An electron and a repulsive charge in a disc with a harmonic potential and a Robin wall: local-energy bounds

In effective atomic units, H = −½∇² + 1/r + 0.005r² acts in the 2D continuum region r < 6, with ∂ψ/∂r = −½ψ at r = 6. States go as e^(imφ). Bound E, the lowest level with m = 1, from both sides. Levels are counted within that sector.

Bounds, including intermediate ones, are rounded outwards (lower ones down, upper ones up). Gaps and shortfalls come from the printed numbers.

Since 1/r + 0.005r² ≥ 0.322, and the lowest level without it is at least 0.1208, E ≥ 0.4428.

Put r = 6x and write the radial function as r f(x). On 0 < x < 1,
  Hf = [−25x f″ − 75f′ + (300 + 324x³)f]/(1800x).
The boundary condition is f′(1) = −4f(1). If f > 0 inside, E lies between the extremes of the local energy e = Hf/f (Barta). For e to stay finite, f needs f′(0) = 4f(0) (the cusp).

For f = a₀ + a₁x + a₂x² that means 4a₀ − a₁ = 0 and 4a₀ + 5a₁ + 6a₂ = 0, so f = 1 + 4x − 4x². Then e = (500 − 300x + 81x² + 324x³ − 324x⁴)/(450 + 1800x − 1800x²), which is least near x = 0.59 and greatest at x = 0, so 0.427 ≤ E ≤ 10/9.

Degree 4 allows:
  f = 1 + 4x + 2x² − 12x³ + 6x⁴,
  f′ = 4 + 4x − 36x² + 24x³,
  f″ = 4 − 72x + 72x²,
  1800x·Hf = 800x + 5100x² − 6876x³ + 3096x⁴ + 648x⁵ − 3888x⁶ + 1944x⁷,
  e = (200 + 1275x − 1719x² + 774x³ + 162x⁴ − 972x⁵ + 486x⁶)/(450 + 1800x + 900x² − 5400x³ + 2700x⁴).
Expand both polynomials in x^j(1 − x)^(6 − j):
j | numerator | denominator | ratio
0 | 200 | 450 | 0.444
1 | 2475 | 4500 | 0.550
2 | 7656 | 16650 | 0.460
3 | 10648 | 25200 | 0.423
4 | 7920 | 16650 | 0.476
5 | 2373 | 4500 | 0.527
6 | 206 | 450 | 0.458
The denominators are positive, so f has no other zero and e is a weighted mean of the ratios. Rows 3 and 1, rounded outwards, prove 0.422 ≤ E ≤ 0.550. Subdivision sharpens that to 0.444 ≤ E ≤ 0.492, with e least at x = 0.

Degree 8 does better:
  f = 21 + 84x + 36x² − 162x³ − 132x⁴ + 176x⁵ + 140x⁶ − 202x⁷ + 59x⁸,
  f′ = 84 + 72x − 486x² − 528x³ + 880x⁴ + 840x⁵ − 1414x⁶ + 472x⁷,
  f″ = 72 − 972x − 1584x² + 3520x³ + 4200x⁴ − 8484x⁵ + 3304x⁶,
  1800x·Hf = 18000x + 71550x² + 37404x³ − 166384x⁴ − 103536x⁵ + 307662x⁶ − 221368x⁷ + 74724x⁸ + 45360x⁹ − 65448x¹⁰ + 19116x¹¹,
  e = (9000 + 35775x + 18702x² − 83192x³ − 51768x⁴ + 153831x⁵ − 110684x⁶ + 37362x⁷ + 22680x⁸ − 32724x⁹ + 9558x¹⁰)/(18900 + 75600x + 32400x² − 145800x³ − 118800x⁴ + 158400x⁵ + 126000x⁶ − 181800x⁷ + 53100x⁸).
Expand both polynomials in x^j(1 − x)^(10 − j):
j | numerator | denominator | ratio
0 | 9000 | 18900 | 0.47619
1 | 125775 | 264600 | 0.47534
2 | 745677 | 1563300 | 0.47699
3 | 2434324 | 5103000 | 0.47704
4 | 4784644 | 10087200 | 0.47433
5 | 5919153 | 12486600 | 0.47404
6 | 4677021 | 9795600 | 0.47746
7 | 2318268 | 4860000 | 0.47701
8 | 701976 | 1483200 | 0.47328
9 | 119780 | 252000 | 0.47532
10 | 8540 | 18000 | 0.47444
Rows 8 and 6, rounded outwards, prove 0.47328 ≤ E ≤ 0.47747. Subdivision sharpens that to 0.47444 ≤ E ≤ 0.47620, with e least at x = 1.

The next level in the sector is Δ ≈ 0.438 higher. Polynomials fitted to flatten e about a numerical solution's energy, checked exactly, give:
degree | lower | upper | gap/Δ | seconds
4 | 0.456 | 0.496 | 0.091 | 0.007
6 | 0.4731 | 0.4775 | 0.010 | 0.009
8 | 0.47519 | 0.47551 | 7.3e-4 | 0.01
10 | 0.475346 | 0.475361 | 3.4e-5 | 0.02
13 | 0.475353159 | 0.475353214 | 1.3e-7 | 0.03

At E ≈ 0.47535 the eigenfunction's series begins 1 + 4x + 1.72x² − 7.75x³ − 5.79x⁴ + 7.07x⁵, and f/21 begins 1 + 4x + 1.71x² − 7.71x³ − 6.29x⁴ + 8.38x⁵. The printed f of degree 8 has ⟨r⟩ ≈ 4.315, against 4.316 for the eigenfunction (both uncertified). Its bounds are 0.0040 Δ apart, while its mean energy is only 5.8e-7 Δ above E (from unrounded values). The comparison bound falls short of the best upper bound by 0.074 Δ (potential's minimum).

Local-energy bounds on the lowest level at four values of m:
m | lower | upper
0 | 0.43780 | 0.43781
1 | 0.47535 | 0.47536
2 | 0.56847 | 0.56848
3 | 0.70093 | 0.70094
So E lies above the lowest level of m = 0, and below every level of m = 2 and 3.